Spectral gap of a quantum graph with 14 vertices and 22 wires

The wires are AB, AC, AH, BG, BJ, CH, CM, EF, EG, EK, EL, FG, FH, FI, HJ, IK, IL, JK of length 1; AD, DE, DN, JL of length 2. The Hamiltonian is −d²/dx², with ψ continuous and outgoing slopes that add up to zero at each vertex, so λ₁ = 0. Bound the gap λ₂. How far does it fall when a wire is cut at its midpoint?

Bounds are rounded outwards (lower ones down, upper ones up). Percentages and ratios come from the printed bounds.

Cutting CM or DN disconnects the graph, so rearrangement compares it only with an interval of the same length 26 (Nicaise): λ₂ ≥ π²/676 ≥ 0.0146.

From above, take ψ linear on each wire, with A = 0, B = −1, C = −1, D = 7, E = −1, F = −2, G = −2, H = −1, I = −2, J = −2, K = −2, L = −2, M = −1, N = 12.

wire | ℓ | ∫ψ′² | ∫ψ | ∫ψ²
AB | 1 | 1 | −1/2 | 1/3
AC | 1 | 1 | −1/2 | 1/3
AD | 2 | 49/2 | 7 | 98/3
AH | 1 | 1 | −1/2 | 1/3
BG | 1 | 1 | −3/2 | 7/3
BJ | 1 | 1 | −3/2 | 7/3
CH | 1 | 0 | −1 | 1
CM | 1 | 0 | −1 | 1
DE | 2 | 32 | 6 | 86/3
DN | 2 | 25/2 | 19 | 554/3
EF | 1 | 1 | −3/2 | 7/3
EG | 1 | 1 | −3/2 | 7/3
EK | 1 | 1 | −3/2 | 7/3
EL | 1 | 1 | −3/2 | 7/3
FG | 1 | 0 | −2 | 4
FH | 1 | 1 | −3/2 | 7/3
FI | 1 | 0 | −2 | 4
HJ | 1 | 1 | −3/2 | 7/3
IK | 1 | 0 | −2 | 4
IL | 1 | 0 | −2 | 4
JK | 1 | 0 | −2 | 4
JL | 2 | 0 | −4 | 8
all | 26 | 80 | 5/2 | 887/3

With its mean removed, λ₂ ≤ 80/(887/3 − (5/2)²/26) = 24960/92173 ≤ 0.2708.

On all such functions, ∫ψ′² − 0.24∫ψ² has the diagonal (3.1, 2.76, 2.76, 1.02, 4.02, 3.68, 2.76, 3.68, 2.76, 3.1, 2.76, 2.18, 0.92, 0.34) and the off-diagonals −1.04 for ℓ = 1 and −0.58 for ℓ = 2. Of its pivots 3.10, 2.41, 2.36, 0.875, 3.64, 3.38, 1.41, 1.43, 2.08, 0.316, −14.6, 4.29, 0.453, 0.044, one is negative, so these functions' gap exceeds 0.24. The rest of a general ψ vanishes at the vertices, adds its energy without a cross term, and costs at least π²/4. By Cauchy–Schwarz, 1/λ₂ ≤ 1/0.24 + 4/π², so λ₂ ≥ 0.2187. Dividing the wires into equal elements, the same two arguments give:

length | nodes | lower | upper | width/upper | time
1 | 18 | 0.2438 | 0.2501 | 2.5% | 2 ms
1/2 | 44 | 0.2447 | 0.2463 | 0.65% | 4 ms
1/4 | 96 | 0.24491 | 0.24530 | 0.16% | 9 ms
1/8 | 200 | 0.244962 | 0.245058 | 0.039% | 30 ms

On a wire of length ℓ, a solution of energy k² is fixed by its end values, which allows an exact count. The number of levels below k² is Σ⌊kℓ/π⌋ plus the number of negative Gaussian pivots of the vertex matrix with diagonal Σ cot kℓ and off-diagonals −1/sin kℓ.

Here every kℓ is below π, so only the pivots count.

k | pivots, A to N | count
0.49495 | 6.21, 4.84, 4.74, 1.66, 7.20, 6.80, 2.77, 2.63, 4.07, −0.275, 94.8, 7.70, 0.879, 1.6×10⁻⁵ | 1
0.49496 | 6.21, 4.84, 4.74, 1.66, 7.20, 6.80, 2.77, 2.63, 4.07, −0.276, 94.6, 7.70, 0.879, −3.1×10⁻⁵ | 2

The count alone gives 0.2449755 ≤ λ₂ ≤ 0.2449855, and its lower bound is 17 times the first one.

A cut only removes a constraint, so it cannot raise λ₂. The same count is repeated for each wire that lies on a loop.

cut | trial ψ at its vertices | new λ₂ ≥ | new λ₂ ≤ | change of midpoint
DE | 7, −1 | 0.11255 | 0.11256 | −54%
AD | 0, 7 | 0.12254 | 0.12255 | −50%
AB | 0, −1 | 0.22148 | 0.22149 | −9.6%
AC | 0, −1 | 0.23292 | 0.23293 | −4.9%
AH | 0, −1 | 0.23220 | 0.23221 | −5.2%
BG | −1, −2 | 0.24440 | 0.24441 | −0.23%
BJ | −1, −2 | 0.24070 | 0.24071 | −1.7%
EF | −1, −2 | 0.24114 | 0.24115 | −1.6%
EG | −1, −2 | 0.24224 | 0.24225 | −1.1%
EK | −1, −2 | 0.23690 | 0.23691 | −3.3%
EL | −1, −2 | 0.23296 | 0.23297 | −4.9%
FH | −2, −1 | 0.24150 | 0.24151 | −1.4%
HJ | −1, −2 | 0.23932 | 0.23933 | −2.3%
CH | −1, −1 | 0.24093 | 0.24094 | −1.7%
FG | −2, −2 | 0.24470 | 0.24471 | −0.11%
FI | −2, −2 | 0.24258 | 0.24259 | −0.98%
IK | −2, −2 | 0.24445 | 0.24446 | −0.21%
IL | −2, −2 | 0.24486 | 0.24487 | −0.05%
JK | −2, −2 | 0.24497 | 0.24498 | unresolved
JL | −2, −2 | 0.24492 | 0.24493 | −0.02%

Among these, the largest fall is 54%, for DE.